Magnetization steps of spins 1 on a 13-site fragment of the kagome lattice

All 13 sites have spin s = 1. H = Σ J Sᵢ·Sⱼ over 16 bonds:
J = 1 on 1–2, 1–3, 2–3, 2–4, 4–7, 4–8, 5–6, 6–7, 6–10, 7–8, 7–10, 8–9, 10–12, 11–12, 11–13, 12–13
Bound the lowest energy E(S) of each total spin. With M the total Sᶻ, which M are provably the ground state's in H − hM?

Bounds on E(S) are rounded outwards (lower ones down, upper ones up), and the largest ε is rounded up. Gaps, steps and percentages come from the printed numbers.

The polarized state has E(13) = 16×1 = 16. A magnon Σ uᵢS⁻ᵢ lowers this by ε if εuᵢ = Σⱼ J sⱼ(uᵢ − uⱼ). Here Σⱼ J sⱼ is 2 on {1,3,11,13}, 3 on {2,4,6,8,10,12}, 1 on {5,9} and 4 on {7}, which leads to ε(ε − 3)²(ε⁵ − 11ε⁴ + 41ε³ − 59ε² + 27ε − 3)(ε⁵ − 15ε⁴ + 81ε³ − 187ε² + 167ε − 39) = 0. The largest ε is just under 5.3546. With each spin split into 2s spins 1/2, magnons are bosons whose hard cores and SᶻSᶻ repulsion (J > 0) only raise the energy, so E(13 − k) ≥ 16 − 5.3546k, and ε is the saturation field.

For S = 5, split H − 2M into solvable pieces, whose minima add up to a lower bound. S(A) sums the spins on the sites A, and a ⊗ b → c gives the sizes of two spins and of their sum. M′ is a piece's own M:
  0.375 S₁·S₃ − 0.75M′ is least at 1 ⊗ 1 → 1: 0.375×(−1) − 0.75×1 = −1.125; likewise S₁₁·S₁₃
  0.5 S₂·S₄ − 0.5M′ is least at 1 ⊗ 1 → 0: 0.5×(−2) − 0.5×0 = −1; likewise S₁₀·S₁₂
  S₅·S₆ − M′ is least at 1 ⊗ 1 → 0: −2 − 1×0 = −2; likewise S₈·S₉
  0.125 S₂·S(1,4) − 0.25M′ is least at 1 ⊗ 2 → 1: 0.125×(−3) − 0.25×1 = −0.625; likewise S₂·S(3,4), S₁₂·S(10,11) and S₁₂·S(10,13)
  0.25 S₂·S(1,3,4) is least at 1 ⊗ 3 → 2: 0.25×(−4) = −1; likewise S₁₂·S(10,11,13)
  0.3125 S(1,2,3)² − M′ is least at spin 1: 0.3125×2 − 1×1 = −0.375; likewise S(11,12,13)²
  0.5 S(4,7,8)² − M′ is least at spin 0: 0.5×0 − 1×0 = 0; likewise S(6,7,10)²
Bonds in several pieces get their full J: 0.625 + 0.25 + 0.125 = 1 on 1–2; 0.625 + 0.375 = 1 on 1–3; 0.5 + 0.25 + 2×0.125 = 1 on 2–4 (and bonds equivalent by symmetry). The pieces' fields total 1 + 0.75 + 0.25 = 2 on 1, 3, 11, 13; 1 + 0.5 + 2×0.25 = 2 on 2, 4, 10, 12; 1 on 5, 9; 2×1 = 2 on 6, 7, 8. The field missing on single spins costs at most 2×1×1 = 2. Subtract the squares' s(s+1) terms, 9.75. The sum is −2×1.125 − 2×1 − 2×2 − 4×0.625 − 2×1 − 2×0.375 − 2 − 9.75 = −25.25, so at M = S, E(S) ≥ −25.25 + 2S.

A moment bound minimizes ⟨H⟩ requiring only ⟨O†O⟩ ≥ 0 for spin polynomials O of a given degree (at degree 3, scalars and vectors on connected sites), and that S² acts as S(S+1) in the moments used. From degree 2 it also uses two facts about a sector's lowest state: ⟨[H, Sᵢ·Sⱼ×Sₖ]⟩ = 0, and ⟨[O, [H, O]]⟩ ≥ 0 for O = Σ c Sᵢ·Sⱼ. At S = 5 the sizes are 31 (<0.1 s), 934 (1 s) and 1983 (6 s) moments. Certified bounds on E(S), with the pieces retuned for each S:
S | multiplets | magnons ≥ | pieces ≥ | degree 1 ≥ | degree 2 ≥ | degree 3 ≥ | trial ≤
12 | 12 | 10.645 | 10.200 | 0.013 | 10.550 | 10.645 | 10.646
11 | 78 | 5.290 | 5.200 | −3.735 | 5.870 | 6.145 | 6.191
10 | 351 | −0.064 | 0.666 | −7.161 | 1.760 | 2.029 | 2.106
9 | 1209 | −5.419 | −3.334 | −10.267 | −1.876 | −1.598 | −1.516
8 | 3354 | −10.773 | −7.200 | −13.058 | −5.098 | −4.722 | −4.535
7 | 7722 | −16.128 | −10.500 | −15.500 | −7.942 | −7.630 | −7.498
6 | 15,015 | −21.483 | −13.200 | −17.265 | −10.407 | −10.160 | −10.023
5 | 24,882 | −26.837 | −15.250 | −18.470 | −12.372 | −12.210 | −12.155
4 | 35,178 | −32.192 | −17.223 | −19.326 | −13.741 | −13.443 | −13.204
3 | 42,042 | −37.546 | −18.600 | −19.834 | −14.749 | −14.451 | −14.265
2 | 41,262 | −42.901 | −19.667 | −20.001 | −15.408 | −15.185 | −15.071
1 | 30,537 | −48.256 | −20.000 | −20.001 | −15.707 | −15.396 | −15.304
0 | 11,298 | −53.610 | −20.000 | −20.001 | −15.740 | −15.348 | −15.266

Relative to the spectrum's width, about 16 + 15.304 = 31.304, the worst gaps to the trial energies are 122% for magnons (at S = 0), 15% for pieces (at S = 0), 34% for degree 1 (at S = 12), 1.8% for degree 2 (at S = 8) and 0.76% for degree 3 (at S = 4).

M = S is lowest wherever its trial energy − hS is below the lower bound − hS′ of every other spin S′. That proves these steps below saturation:
  M = 1 between h = −15.304 + 15.348 = 0.044 and −15.185 + 15.304 = 0.119
  M = 2 between h = −15.071 + 15.396 = 0.325 and −14.451 + 15.071 = 0.62
  M = 5 between h = −12.155 + 13.443 = 1.288 and −10.16 + 12.155 = 1.995
  M = 6 between h = −10.023 + 12.21 = 2.187 and −7.63 + 10.023 = 2.393
  M = 7 between h = −7.498 + 10.16 = 2.662 and −4.722 + 7.498 = 2.776
  M = 9 between h = −1.516 + 4.722 = 3.206 and 2.029 + 1.516 = 3.545
  M = 10 between h = 2.106 + 1.598 = 3.704 and 6.145 − 2.106 = 4.039
  M = 11 between h = 6.191 − 2.029 = 4.162 and 10.645 − 6.191 = 4.454
  M = 12 between h = 10.646 − 6.145 = 4.501 and 16 − 10.646 = 5.354
The widest of these, at 12/13 of the full M, spans 16% of the saturation field. The table leaves M = 0, 3, 4 and 8 undecided.